Thermal correlation of the spin-½ XYZ model on the kagome lattice with two types of bond at T = 30

The infinite kagome lattice has sites A, B and C in each cell (x,y). With a bare letter meaning cell 0, the bonds of type 1 are the translates of A–B, A–B(−1,0), A–C and A–C(0,−1); those of type 2 are the translates of B–C and B–C(1,−1). Each site has Pauli matrices X, Y, Z, and H is the sum of XᵢXⱼ + 2 YᵢYⱼ + 4 ZᵢZⱼ over bonds of type 1 and (1/2) XᵢXⱼ + YᵢYⱼ + 2 ZᵢZⱼ over bonds of type 2. Bound ⟨Z₁Z₂⟩, where spin 1 is on A and spin 2 is on B, in any equilibrium state at temperature T = 30 that has all of H's symmetries.

Bounds are rounded outwards (lower ones down, upper ones up), unless marked "about". Gaps come from the printed numbers.

In equilibrium no local operator a can lower the free energy, which gives the energy–entropy balance ⟨a†[H,a]⟩/T ≥ ⟨a†a⟩ ln(⟨a†a⟩/⟨aa†⟩). The right side is convex, and so at least its tangent (1 + t)⟨a†a⟩ − c⟨aa†⟩ whenever c ≥ eᵗ.

Number the nearby sites 3 = B(−1,0), 4 = C, 5 = C(0,−1), 6 = A(1,0), 7 = C(1,−1). Then [H, X₁] = −4iZ₁Y₂ + 8iY₁Z₂ − 4iZ₁Y₃ + 8iY₁Z₃ − 4iZ₁Y₄ + 8iY₁Z₄ − 4iZ₁Y₅ + 8iY₁Z₅ and [H, Z₁] = −2iY₁X₂ + 4iX₁Y₂ − 2iY₁X₃ + 4iX₁Y₃ − 2iY₁X₄ + 4iX₁Y₄ − 2iY₁X₅ + 4iX₁Y₅, and so on. Symmetry, with complex conjugation, reduces the averages needed below to m₁ = ⟨Z₁Z₂⟩, m₂ = ⟨X₁X₂⟩, m₃ = ⟨Y₁Y₂⟩, m₄ = ⟨Y₂Y₄⟩, m₅ = ⟨Z₂Z₄⟩, m₆ = ⟨Z₁Z₆⟩, m₇ = ⟨Z₁Z₇⟩ and m₈ = ⟨X₂X₄⟩. Each inequality is scaled to whole numbers.

For a lower bound:
a = −iY₂ − Z₁X₂ has ⟨a†a⟩ = 2 − 2m₁, ⟨aa†⟩ = 2 + 2m₁ and ⟨a†[H,a]⟩ = 16 − 24m₁ − 12m₂ − 20m₃ − 4m₄ − 16m₅ + 16m₆ + 8m₇ − 2m₈, and with t = 1, c = 11/4 gives 61 + 261m₁ − 12m₂ − 20m₃ − 4m₄ − 16m₅ + 16m₆ + 8m₇ − 2m₈ ≥ 0.
As no m exceeds 1 in size, m₁ ≥ −139/261, about −0.533.

For an upper bound:
a = X₁ has ⟨a†a⟩ = 1, ⟨aa†⟩ = 1 and ⟨a†[H,a]⟩ = −32m₁ − 16m₃, and with t = 0, c = 1 gives −2m₁ − m₃ ≥ 0.
a = −iY₁ has ⟨a†a⟩ = 1, ⟨aa†⟩ = 1 and ⟨a†[H,a]⟩ = −32m₁ − 8m₂, and with t = 0, c = 1 gives −4m₁ − m₂ ≥ 0.
The positive operator (1 + X₁X₃)(1 + Y₁Y₃) gives 1 − m₁ + m₂ + m₃ ≥ 0.
Added with weights 1, 1, 1, these make 1 − 7m₁ ≥ 0. So m₁ ≤ 1/7.

Imposing this for every a on k connected sites, at 12 equally spaced t up to ±0.6875, with stationarity and positive density matrices on k + 1 sites, is a semidefinite program. Gaps are relative to the size of a 14-site cluster's uncertified −0.12.
k | shapes of k sites | unknown averages | m₁ ≥ | m₁ ≤ | gap | time
1 | 2 | 6 | −1.000 | 0.145 | 954% | 0.2 s
2 | 2 | 21 | −0.292 | −0.059 | 194% | 0.4 s
3 | 6 | 240 | −0.171 | −0.090 | 68% | 15 s

At k = 3, the range is [−0.950, 0.997] without the balance inequalities, [−0.302, −0.090] with only the negative t, [−0.171, −0.081] with only the positive t, and [−0.174, −0.089] with four t up to ±0.5625. Leaving out stationarity changes neither end by as much as 0.001. At other temperatures, with the t spaced to suit, it is [−0.036, −0.030] at T = 120, [−0.076, −0.055] at T = 60, [−0.384, −0.117] at T = 15 and [−0.647, −0.107] at T = 15/2.